Cutting planes from counting electrons and coupling spins: 10 electrons in 8 orbitals of the cation CC(F)=[SH+]

The cation C₂H₄FS⁺ (SMILES CC(F)=[SH+], with its heavy atoms numbered from the left). Bond lengths in Å: C2–S 1.67; S–H8 1.35. We keep 10 electrons in 8 localized RHF/6-31G orbitals, and freeze the other 30. Filled in the mean field: 1 = sp(F), 2 = σ(S–H8), 3 = p(F), 4 = sp(S), 5 = π(C2–S). Empty: 6 = π*(C2–S), 7 = σ*(S–H8), 8 = outer p(F). Outer orbitals lie beyond the valence shells.

H = Σ h_pq E_pq + ½ Σ (pq|rs)(E_pq E_rs − δ_qr E_ps), where E_pq = a_p†a_q + b_p†b_q, and a and b annihilate up and down electrons. Our bounds are for this finite model, defined by these rounded integrals, with h_pq = h_qp, (pq|rs) = (qp|rs) = (rs|pq) and all others zero. Repulsion integrals under 8 were replaced by their mean field. All energies are in millihartree.
h11 = −5177, h22 = −3915, h33 = −4571, h44 = −3730, h55 = −3517, h66 = −3219, h77 = −3067, h88 = −2584, h12 = −22, h14 = 12, h17 = −35, h24 = −218, h27 = −247, h35 = 18, h36 = 297, h38 = 600, h47 = −64, h56 = 64, h58 = −67, h68 = −224
(11|11) = 1003, (11|22) = 206, (11|33) = 823, (11|44) = 167, (11|55) = 209, (11|66) = 338, (11|77) = 197, (11|88) = 701, (22|22) = 608, (22|33) = 218, (22|44) = 378, (22|55) = 379, (22|66) = 276, (22|77) = 547, (22|88) = 210, (33|33) = 845, (33|44) = 181, (33|55) = 230, (33|66) = 378, (33|77) = 207, (33|88) = 713, (44|44) = 592, (44|55) = 427, (44|66) = 288, (44|77) = 375, (44|88) = 174, (55|55) = 429, (55|66) = 345, (55|77) = 353, (55|88) = 220, (66|66) = 504, (66|77) = 263, (66|88) = 344, (77|77) = 546, (77|88) = 200, (88|88) = 648
(13|13) = 134, (16|16) = 16, (18|18) = 39, (24|24) = 24, (25|25) = 26, (27|27) = 140, (36|36) = 57, (38|38) = 159, (45|45) = 66, (46|46) = 19, (47|47) = 41, (56|56) = 79, (57|57) = 15, (68|68) = 29
(11|12) = 12, (11|14) = −8, (11|17) = 14, (11|35) = −21, (11|36) = −156, (11|38) = −206, (11|56) = 56, (11|58) = 19, (11|68) = 95, (22|24) = 34, (22|27) = −35, (22|36) = 13, (22|47) = 58, (22|56) = −61, (33|17) = 10, (33|35) = −15, (33|36) = −143, (33|38) = −208, (33|56) = 68, (33|58) = 20, (33|68) = 96, (44|27) = 94, (44|35) = −12, (44|36) = 23, (44|47) = −24, (44|56) = −89, (44|68) = −11, (55|24) = 16, (55|27) = 69, (55|36) = 28, (55|38) = −8, (55|56) = −46, (55|68) = −13, (66|27) = 36, (66|35) = 20, (66|36) = 34, (66|38) = −41, (66|56) = 86, (66|58) = −11, (66|68) = −18, (77|24) = 16, (77|27) = −71, (77|36) = 12, (77|47) = 42, (77|56) = −54, (88|17) = 8, (88|35) = −10, (88|36) = −112, (88|38) = −151, (88|56) = 59, (88|58) = 16, (88|68) = 76
(13|15) = −9, (13|16) = −43, (13|18) = −37, (16|18) = 13, (24|27) = 15, (24|47) = 27, (24|56) = −12, (25|26) = −12, (25|45) = 21, (25|46) = −12, (25|57) = 17, (25|67) = −9, (26|45) = −11, (26|57) = −8, (27|36) = 8, (27|47) = −14, (27|56) = −20, (35|36) = 12, (35|38) = 11, (35|56) = 15, (36|38) = 63, (36|56) = 8, (36|58) = −9, (36|68) = −35, (38|56) = −10, (38|58) = −9, (38|68) = −52, (45|46) = −34, (45|57) = 13, (45|67) = −8, (47|56) = −8, (57|67) = −8, (58|68) = 8

How far can a lower bound on the energy E of the lowest singlet be raised by linear inequalities that can be derived by hand, with no new matrix conditions? The variational 2-RDM (two-electron reduced density matrix) lower bound, or bootstrap, is a semidefinite program. Its unknowns are the one- and two-body moments (expectation values), and it minimizes ⟨H⟩ under conditions that the true state meets. The moments that it finds, the minimizer, need not be those of any state. They can be taken real, and averaged over spin rotations and the changes of orbitals' signs that leave H unchanged. We start with the sum rules ⟨N⟩ = 10, ⟨E_pq N⟩ = 10⟨E_pq⟩ and ⟨S²⟩ = 0, and with ⟨O†O⟩ ≥ 0 for every O that removes two electrons (the P condition), adds two (Q) or moves one (G). At each step we try several further conditions, and keep the cheapest that gains at least nine tenths as much as the best.

For orbital 1, say, n1 = E11, m1 = 2 − n1, S1 is its spin, and z1, s1 and d1 project on zero, single and double occupation. A configuration lists the number of electrons in each orbital. The upper bound comes from a truncated configuration-interaction (CI) trial state, here multireference CISD (up to two electrons moved from 22222000, 22220200 or 20222020), at −26011.349. Its main configurations, with their weights rounded down, are 22222000 96.7%, 22220200 1.0%, 20222020 0.99%, 22221100 0.23%, 22022002 0.20%, 22022101 0.17%. We build several such states with the help of full CI, which is affordable here, and pick one with a small error. Full CI also guides the search, by showing how much is left to gain. Numbers are computed in floating point unless they are called proved. Proved bounds are rounded outwards. Unproved energies and gains can be off by 1 in their last digit, as we round them so that they add up. Working uses the printed numbers, an expectation value given without working uses the unrounded moments, and a 0 may be a small number rounded.

Step 1. P, Q and G give −26014.109, which leaves a gap of 2.760. We show a few of the moments, rounded, in units of 10⁻⁵. We mostly pick ones that differ a lot from the trial state's, or that a test below depends on.
moment | meaning | trial state | minimizer
d8 | outer p(F) doubly occupied | 219 | 280
m1n8 | holes in sp(F) times electrons in outer p(F) | 25 | 126
m3n8 | holes in p(F) times electrons in outer p(F) | 1222 | 1419
m5n7 | holes in π(C2–S) times electrons in σ*(S–H8) | 204 | 1579
n6n7 | electrons in π*(C2–S) times electrons in σ*(S–H8) | 192 | 1675
S6·S8 | spin correlation of π*(C2–S) and outer p(F) | −146 | −134
E83² | a pair from p(F) to outer p(F) | −9120 | −10146
Against the trial state, the minimizer changes the terms of H that move no electrons by +3.17. Among the others, it saves most on moving a pair from p(F) to outer p(F) (−1.63), then a pair from π(C2–S) to π*(C2–S) (−0.91), then two electrons from σ(S–H8) and π(C2–S) to π*(C2–S) and σ*(S–H8) (−0.73).
With K = n6 + n7 + n8 electrons excited, ⟨K(K − 1)⟩/⟨K⟩ would be 1 for double excitations alone. It is 0.98 in the trial state and 1.57 in the minimizer, whose excitations come in larger bunches.

To find the numbered tests, we scan thousands of simple inequalities at the minimizer, and pick a few that it breaks, favouring short ones with a large estimated gain.

(1) An odd number of electrons in sp(F), p(F) and outer p(F) leaves a net spin. With Y = m1 + m3 − n8 − 1 and T = S1 − S3 + S8, Y + 2Tz is odd, so its square is at least 1, and averaging over rotations gives 3Y² + 4T² ≥ 3.
⟨Y²⟩ = ⟨1 − m1 − m3 + 3 n8 + 2 z1 + 2 z3 + 2 d8 + 2 m1m3 − 2 m1n8 − 2 m3n8⟩ = 100000 − 64 − 1256 + 3(717) + 2(30) + 2(597) + 2(280) + 2(1) − 2(126) − 2(1419) = 99557
⟨T²⟩ = ⟨¾ s1 + ¾ s3 + ¾ s8 − 2 S1·S3 + 2 S1·S8 − 2 S3·S8⟩ = ¾(4) + ¾(61) + ¾(157) − 2(0) + 2(0) − 2(0) = 166.5
⟨3Y² + 4T² − 3⟩ = 3(99557) + 4(166.5) − 300000 = −663, which is impossible. The trial state gives 127. Mixing in 663/790 ≈ 84% of the trial state would repair it, so alone it can close at most that much of the gap.

(2) The spin of π*(C2–S) can couple to outer p(F) only while that holds one electron, and S6·S8 is −¾ in a singlet and ¼ in a triplet. So S6·S8 ≥ −¾ s8.
⟨¾ s8 + S6·S8⟩ = ¾(157) + (−134) = −16.25, which is impossible. The trial state gives 0.5.

A triangle inequality says that the probabilities of an occupation pattern on three spin orbitals and of its opposite have a nonnegative sum.
A condition's cost is its number of Lagrange multipliers: one for an equation or inequality, and r(r + 1)/2 for each spin block with r rows, which makes 6304 for P, Q and G. Its gain is the rise in the bound when we add it and solve again.
condition | cost | gain
(1) alone | 1 | 0.192
(2) alone | 1 | 0.008
(2) for every choice of orbitals | 56 | 0.009
(1) for every choice of orbitals | 168 | 0.437
all triangle inequalities | 1120 | 0.793
We keep all triangle inequalities, and the gap falls to 1.967.

Step 2.
moment | meaning | trial state | minimizer
d7 | σ*(S–H8) doubly occupied | 1207 | 1292
m3n6 | holes in p(F) times electrons in π*(C2–S) | 1115 | 1341
m5n7 | holes in π(C2–S) times electrons in σ*(S–H8) | 204 | 1064
n6n7 | electrons in π*(C2–S) times electrons in σ*(S–H8) | 192 | 1306
E83² | a pair from p(F) to outer p(F) | −9120 | −9721
⟨K(K − 1)⟩/⟨K⟩ is 1.46, against 0.98 in the trial state.

(3) W = S6·S7 − 3 S5·S7 vanishes unless σ*(S–H8) has an unpaired electron. If only orbital 6 has one too, W ≥ −¾, and if only 5 has, W ≥ −¾. If both have, W is −½ in the quartet and ½ ± ½√13 in the doublets. So, rounding down, W ≥ −(11/8) s7.
⟨(11/8) s7 + S6·S7 − 3 S5·S7⟩ = (11/8)(107) + (−73) − 3(58) ≈ −100, which is impossible. The trial state gives 75. So alone it can close at most 100/175 ≈ 57% of the gap.

(4) An odd number of electrons in sp(F), p(F), π*(C2–S) and outer p(F) leaves a net spin. With Y = m1 + m3 − n6 − n8 + 1 and T = S1 + S3 + S6 + S8, Y + 2Tz is odd, so 3Y² + 4T² ≥ 3.
⟨Y²⟩ = ⟨1 + 3 m1 + 3 m3 − n6 − n8 + 2 z1 + 2 z3 + 2 d6 + 2 d8 + 2 m1m3 − 2 m1n6 − 2 m1n8 − 2 m3n6 − 2 m3n8 + 2 n6n8⟩ = 100000 + 3(32) + 3(1227) − 3436 − 691 + 2(16) + 2(583) + 2(1400) + 2(252) + 2(2) − 2(63) − 2(62) − 2(1341) − 2(1322) + 2(396) = 99372
⟨T²⟩ = ⟨¾ s1 + ¾ s3 + ¾ s6 + ¾ s8 + 2 S1·S3 + 2 S1·S6 + 2 S1·S8 + 2 S3·S6 + 2 S3·S8 + 2 S6·S8⟩ = ¾(0) + ¾(62) + ¾(636) + ¾(187) + 2(0) + 2(0) + 2(0) + 2(−29) + 2(0) + 2(−112) ≈ 382
⟨3Y² + 4T² − 3⟩ = 3(99372) + 4(382) − 300000 = −356, which is impossible. The trial state gives 3.4.

condition | cost | gain
(3) alone | 1 | 0.014
(4) alone | 1 | 0.087
(1) alone | 1 | 0.000
(1) for every choice of orbitals | 168 | 0.000
(3) for every choice of orbitals | 336 | 0.014
The last addition has cut the gain of (1) from 0.192 to 0.000. We keep (4) alone, and the gap falls to 1.880.

Step 3.
moment | meaning | trial state | minimizer
d7 | σ*(S–H8) doubly occupied | 1207 | 1293
m2n7 | holes in σ(S–H8) times electrons in σ*(S–H8) | 4416 | 4714
m5n7 | holes in π(C2–S) times electrons in σ*(S–H8) | 204 | 1045
n6n7 | electrons in π*(C2–S) times electrons in σ*(S–H8) | 192 | 1283
E83² | a pair from p(F) to outer p(F) | −9120 | −9737
⟨K(K − 1)⟩/⟨K⟩ is 1.45, against 0.98 in the trial state.

(5) An odd number of electrons in σ(S–H8), sp(S), π*(C2–S) and σ*(S–H8) leaves a net spin. With Y = m2 + m4 + n6 − n7 − 1 and T = S2 + S4 + S6 + S7, Y + 2Tz is odd, so 3Y² + 4T² ≥ 3.
⟨Y²⟩ = ⟨1 − m2 − m4 − n6 + 3 n7 + 2 z2 + 2 z4 + 2 d6 + 2 d7 + 2 m2m4 + 2 m2n6 − 2 m2n7 + 2 m4n6 − 2 m4n7 − 2 n6n7⟩ = 100000 − 2382 − 331 − 3439 + 3(2695) + 2(1065) + 2(103) + 2(1398) + 2(1293) + 2(207) + 2(987) − 2(4714) + 2(242) − 2(601) − 2(1283) = 99327
⟨T²⟩ = ⟨¾ s2 + ¾ s4 + ¾ s6 + ¾ s7 + 2 S2·S4 + 2 S2·S6 + 2 S2·S7 + 2 S4·S6 + 2 S4·S7 + 2 S6·S7⟩ = ¾(251) + ¾(125) + ¾(643) + ¾(110) + 2(−72) + 2(−34) + 2(−34) + 2(2) + 2(−17) + 2(−75) ≈ 387
⟨3Y² + 4T² − 3⟩ = 3(99327) + 4(387) − 300000 = −471, which is impossible. The trial state gives 460. So alone it can close at most 471/931 ≈ 51% of the gap.

(6) W = S6·S7 − S5·S7 vanishes unless σ*(S–H8) has an unpaired electron. If only orbital 6 has one too, W ≥ −¾, and if only 5 has, W ≥ −¼. If both have, W is 0 in the quartet and ±½√3 in the doublets. So, rounding down, W ≥ −⅞ s7.
⟨⅞ s7 + S6·S7 − S5·S7⟩ = ⅞(110) + (−75) − 61 ≈ −40, which is impossible. The trial state gives 40. So alone it can close at most 40/80 ≈ 50% of the gap.

condition | cost | gain
(5) alone | 1 | 0.013
(6) alone | 1 | 0.006
(3) alone | 1 | 0.014
(5) and (6) | 2 | 0.019
(6) for every choice of orbitals | 336 | 0.006
(3) for every choice of orbitals | 336 | 0.015
We keep (5) and (6), and the gap falls to 1.861.

One more scan finds no promising inequality that differs much from the earlier tests, so we stop.

Erdahl's T1 condition is ⟨O†O + OO†⟩ ≥ 0 for any sum O of products of three annihilators. The three-body terms cancel. T2 is like T1, but for products of a creator followed by two annihilators. T2′ extends T2 by letting each of its two squares add its own single annihilators, on any of the same orbitals, to O.
These three additions cost 1123, and close 33% of the gap. Leaving out each addition in turn would lose 0.056, 0.071 and 0.019. For comparison, P, Q and G would leave 0.728 with all of T1 at a cost of 15792, or 0.150 with all of T2′ at a cost of 164856. On top of all of T2′, our inequalities would add next to nothing.

For the conditions that we kept, the Lagrange multipliers write H as a constant plus terms with nonnegative expectation values (a sum-of-squares certificate, too long to print). Rounding them and the trial state, checking in exact arithmetic and rounding the result outwards proves −26013.210 ≤ E ≤ −26011.348.
Evaluating the certificate in the trial state shows where the remaining gap is, rounded so as to add up: 0.214 in P, 0.541 in Q, 1.022 in G, 0.048 in all triangle inequalities, 0.001 in (4) and 0.035 in (5) and (6). Full CI gives −26011.482, so 0.133 of the gap is the trial state's own error.